From D towards DQG, one inequality at a time: BeBH, (4e, 7o)

The model geometry is Cs, with these bond lengths in Å: Be–B 1.92; B–H 1.22. Angle: H–B–Be 121°. H is the Coulomb Hamiltonian of 4 electrons in the 7 natural orbitals of a ¹A′ CASSCF/6-31G solution, with 3 inner orbitals (3 a′) kept full. This finite model is defined by its integrals in double precision, and its lower bounds say nothing about the continuum.

Orbitals (Cs labels; main atomic weights):
1 (a′): σ(Be–B); B 2s 41%, B 2p 28%
2 (a′): mixed; Be 2s 40%, B 2p 32%
3 (a′): nonbonding; B 2p 54%, Be 2p 25%
4 (a″): π(Be–B); B 2p 63%, Be 2p 36%
5 (a′): Be 2p
6 (a″): π*(Be–B); Be 2p 63%, B 2p 37%
7 (a′): σ*(Be–B); Be 2p 60%, B 2p 15%

The determinant Φ with occupations |2200000⟩ lies at −39.6717 hartree. E is H's lowest singlet eigenvalue, in millihartree (mEh) from there, and −E will be called the correlation energy. Starting from the D lower bound, how much does each short violated inequality of type Q or G buy?

Energy bounds are rounded outwards (lower ones down, upper ones up). The gaps and percentages that follow come from the printed numbers.

⟨H⟩ is linear in the one- and two-electron density matrices (the moments), so its minimum under conditions that every state obeys is a lower bound, here certified in interval arithmetic. The minimizing moments are called the optimum. With annihilators a, occupations n = a†a and their total N, ⟨B†B⟩ ≥ 0 for any linear combination B of monomials aa (D), a†a† (Q) or a†a (G). The moments are spin-invariant, and obey the sum rules ⟨X(N − 4)⟩ = ⟨XS_z⟩ = 0 for X = 1 or a†a.

Full CI (106 ¹A′ functions) gives a state Ψ with the leading weights |2200000⟩ 0.747, |2020000⟩ 0.196, |1101010⟩ 0.011, |2002000⟩ 0.011, |0202000⟩ 0.0059, |2000200⟩ 0.0048 and occupations 1.944, 1.538, 0.411, 0.053, 0.024, 0.017, 0.013. Ψ proves E ≤ −99.29 and is numerically exact, so a lower bound's gap to that is its own slack. D gives E ≥ −442.4, a gap of 346% of the correlation energy, and DQG gives E ≥ −106.14 (6.9%, in 0.2 s). Each step below finds a few monomials that expose a violation in the last optimum, imposes the condition on all their combinations (a small block of its matrix), and minimizes again. Progress is given as a share of the way from D to DQG. Moments are uncertified, and those of the D optimum include the occupations 1.780, 1.488, 0.553, 0.027, 0.020, 0.015, 0.116.

Step 1. The optimum violates G on orbitals 1 [σ(Be–B)] and 2 [mixed]. Take B₁ = a†₂↑a₁↓ and B₂ = a†₁↑a₂↓.
rounded mean of | Ψ | D
B₁†B₁ = n₁↓(1−n₂↑) = n₁↓ − n₁↓n₂↑ | 0.216 | 0.018
B₂†B₂ = (1−n₁↑)n₂↓ = n₂↓ − n₁↑n₂↓ | 0.013 | −0.128
B₁†B₂ = a†₁↓a₂↑a†₁↑a₂↓ = −a†₁↑a†₁↓a₂↓a₂↑ | −0.017 | 0.458
The last column's −0.128 for B₂ is already impossible, and the cross term makes it worse. For B = B₁ − B₂, ⟨B†B⟩ = 0.018 − 0.128 − 2×0.458 = −1.026, against 0.263 in Ψ. Then E ≥ −386.8, up by 55.6, and 17% of the way.

Step 2. The optimum violates G on orbitals 1 [σ(Be–B)] and 2 [mixed]. Take B₁ = a†₁↑a₂↓ and B₂ = a†₂↑a₂↓.
rounded mean of | Ψ | after step 1
B₁†B₁ = (1−n₁↑)n₂↓ = n₂↓ − n₁↑n₂↓ | 0.013 | 0.083
B₂†B₂ = (1−n₂↑)n₂↓ = n₂↓ − n₂↑n₂↓ | 0.011 | 0.050
B₁†B₂ = −n₂↓a†₂↑a₁↑ | 0.000 | −0.355
In the last column the cross term's size exceeds the Cauchy–Schwarz limit √(0.083×0.050) = 0.064. For B = B₁ + B₂, ⟨B†B⟩ = 0.083 + 0.050 − 2×0.355 = −0.577, against 0.024 in Ψ. Then E ≥ −358.1, up by 28.7, and 25% of the way.

Step 3. The optimum violates G on orbitals 1 [σ(Be–B)] and 3 [nonbonding]. For B = a†₁↑a₃↓, B†B = (1−n₁↑)n₃↓ = n₃↓ − n₁↑n₃↓ has the mean 0.006 in Ψ, but −0.195 in that optimum. Then E ≥ −345.2, up by 12.9, and 29% of the way.

Step 4. The optimum violates Q on orbitals 1 [σ(Be–B)] and 2 [mixed]. Take B₁ = a†₁↑a†₁↓ and B₂ = a†₁↑a†₂↓.
rounded mean of | Ψ | after step 3
B₁†B₁ = (1−n₁↑)(1−n₁↓) = 1 − n₁↑ − n₁↓ + n₁↑n₁↓ | 0.016 | 0.064
B₂†B₂ = (1−n₁↑)(1−n₂↓) = 1 − n₁↑ − n₂↓ + n₁↑n₂↓ | 0.015 | 0.047
B₁†B₂ = −(1 − n₁↑)a†₂↓a₁↓ | 0.000 | −0.230
In the last column the cross term's size exceeds the Cauchy–Schwarz limit √(0.064×0.047) = 0.055. For B = B₁ + B₂, ⟨B†B⟩ = 0.064 + 0.047 − 2×0.230 = −0.349, against 0.031 in Ψ. Then E ≥ −332.2, up by 13.0, and 33% of the way.

Step 5. The optimum violates G on orbitals 1 [σ(Be–B)] and 3 [nonbonding]. Take B₁ = a†₁↑a₁↓ and B₂ = a†₁↑a₃↓.
rounded mean of | Ψ | after step 4
B₁†B₁ = (1−n₁↑)n₁↓ = n₁↓ − n₁↑n₁↓ | 0.012 | 0.029
B₂†B₂ = (1−n₁↑)n₃↓ = n₃↓ − n₁↑n₃↓ | 0.006 | 0.000
B₁†B₂ = (1 − n₁↑)a†₁↓a₃↓ | 0.000 | 0.163
In the last column B₂ has a mean square of about zero, which by Cauchy–Schwarz leaves no room for such a cross term. For B = B₁ − B₂, ⟨B†B⟩ = 0.029 + 0.000 − 2×0.163 = −0.297, against 0.018 in Ψ. Then E ≥ −323.6, up by 8.6, and 35% of the way.

Step 6. The optimum violates G on orbitals 1 [σ(Be–B)], 2 [mixed] and 3 [nonbonding]. Take B₁ = a†₂↑a₃↓ and B₂ = a†₁↑a₂↓.
rounded mean of | Ψ | after step 5
B₁†B₁ = (1−n₂↑)n₃↓ = n₃↓ − n₂↑n₃↓ | 0.203 | 0.261
B₂†B₂ = (1−n₁↑)n₂↓ = n₂↓ − n₁↑n₂↓ | 0.013 | 0.087
B₁†B₂ = a†₃↓a₂↑a†₁↑a₂↓ = −a†₁↑a†₃↓a₂↓a₂↑ | 0.000 | −0.276
In the last column the cross term's size exceeds the Cauchy–Schwarz limit √(0.261×0.087) = 0.151. For B = B₁ + B₂, ⟨B†B⟩ = 0.261 + 0.087 − 2×0.276 = −0.204, against 0.216 in Ψ. Then E ≥ −315.1, up by 8.5, and 38% of the way.

Step 7. The optimum violates G on orbitals 1 [σ(Be–B)], 2 [mixed] and 5 [Be 2p]. Take B₁ = a†₁↑a₂↑ and B₂ = a†₂↓a₅↓.
rounded mean of | Ψ | after step 6
B₁†B₁ = (1−n₁↑)n₂↑ = n₂↑ − n₁↑n₂↑ | 0.021 | 0.106
B₂†B₂ = (1−n₂↓)n₅↓ = n₅↓ − n₂↓n₅↓ | 0.009 | 0.015
B₁†B₂ = a†₂↑a₁↑a†₂↓a₅↓ = a†₂↑a†₂↓a₅↓a₁↑ | 0.000 | −0.133
In the last column the cross term's size exceeds the Cauchy–Schwarz limit √(0.106×0.015) = 0.040. For B = B₁ + B₂, ⟨B†B⟩ = 0.106 + 0.015 − 2×0.133 = −0.145, against 0.030 in Ψ. Then E ≥ −312.7, up by 2.4, and 39% of the way.

Step 8. The optimum violates Q on orbitals 1 [σ(Be–B)], 2 [mixed] and 3 [nonbonding]. Take B₁ = a†₃↑a†₃↓, B₂ = a†₂↑a†₂↓ and B₃ = a†₁↑a†₁↓.
rounded mean of | Ψ | after step 7
B₁†B₁ = (1−n₃↑)(1−n₃↓) = 1 − n₃↑ − n₃↓ + n₃↑n₃↓ | 0.790 | 0.585
B₂†B₂ = (1−n₂↑)(1−n₂↓) = 1 − n₂↑ − n₂↓ + n₂↑n₂↓ | 0.221 | 0.310
B₃†B₃ = (1−n₁↑)(1−n₁↓) = 1 − n₁↑ − n₁↓ + n₁↑n₁↓ | 0.016 | 0.129
B₁†B₂ = a₃↓a₃↑a†₂↑a†₂↓ = a†₂↑a†₂↓a₃↓a₃↑ | −0.389 | −0.274
B₁†B₃ = a₃↓a₃↑a†₁↑a†₁↓ = a†₁↑a†₁↓a₃↓a₃↑ | −0.020 | −0.164
B₂†B₃ = a₂↓a₂↑a†₁↑a†₁↓ = a†₁↑a†₁↓a₂↓a₂↑ | 0.017 | −0.194
For B = B₁ + B₂ + B₃, the last column gives ⟨B†B⟩ = 0.585 + 0.310 + 0.129 − 2×0.274 − 2×0.164 − 2×0.194 = −0.240, against 0.243 in Ψ. Then E ≥ −306.9, up by 5.8, and 40% of the way.

Step 9. The optimum violates G on orbitals 1 [σ(Be–B)] and 4 [π(Be–B)]. Take B₁ = a†₄↓a₁↓ and B₂ = a†₁↑a₄↑.
rounded mean of | Ψ | after step 8
B₁†B₁ = n₁↓(1−n₄↓) = n₁↓ − n₁↓n₄↓ | 0.959 | 0.643
B₂†B₂ = (1−n₁↑)n₄↑ = n₄↑ − n₁↑n₄↑ | 0.013 | 0.047
B₁†B₂ = a†₁↓a₄↓a†₁↑a₄↑ = a†₁↑a†₁↓a₄↓a₄↑ | −0.089 | −0.374
In the last column the cross term's size exceeds the Cauchy–Schwarz limit √(0.643×0.047) = 0.174. For B = B₁ + 2B₂, ⟨B†B⟩ = 0.643 + 4×0.047 − 4×0.374 = −0.665, against 0.655 in Ψ. Then E ≥ −302.8, up by 4.1, and 42% of the way.

Step 10. The optimum violates Q on orbitals 1 [σ(Be–B)], 2 [mixed] and 3 [nonbonding]. Take B₁ = a†₂↑a†₂↓, B₂ = a†₂↓a†₃↑ and B₃ = a†₁↑a†₂↓.
rounded mean of | Ψ | after step 9
B₁†B₁ = (1−n₂↑)(1−n₂↓) = 1 − n₂↑ − n₂↓ + n₂↑n₂↓ | 0.221 | 0.223
B₂†B₂ = (1−n₂↓)(1−n₃↑) = 1 − n₂↓ − n₃↑ + n₂↓n₃↑ | 0.028 | 0.196
B₃†B₃ = (1−n₁↑)(1−n₂↓) = 1 − n₁↑ − n₂↓ + n₁↑n₂↓ | 0.015 | 0.097
B₁†B₂ = (1 − n₂↓)a†₃↑a₂↑ | 0.000 | 0.157
B₁†B₃ = −(1 − n₂↓)a†₁↑a₂↑ | 0.000 | 0.135
B₂†B₃ = (1 − n₂↓)a†₁↑a₃↑ | −0.003 | −0.153
For B = B₁ − B₂ − B₃, the last column gives ⟨B†B⟩ = 0.223 + 0.196 + 0.097 − 2×0.157 − 2×0.135 − 2×0.153 = −0.374, against 0.258 in Ψ. Then E ≥ −296.7, up by 6.1, and 43% of the way.

Some later steps, taken in the same way:
step | type | the block's lowest eigenvalue | E ≥ | of the way | gap over −E
15 | G | −0.073 | −272.1 | 51% | 174%
20 | G | −0.069 | −257.1 | 55% | 159%
30 | G | −0.027 | −242.3 | 60% | 144%
40 | G | −0.0079 | −233.2 | 62% | 135%

At step 10, withdrawing the block of step 1, 2, 3, 4, 5, 6, 7, 8, 9 or 10 would cost under 0.1, under 0.1, under 0.1, 4.4, 2.3, 2.0, 0.2, 7.1, 6.7 or 6.1 mEh. After step 40, the whole matrices still have an eigenvalue of −0.20 in Q and −0.49 in G.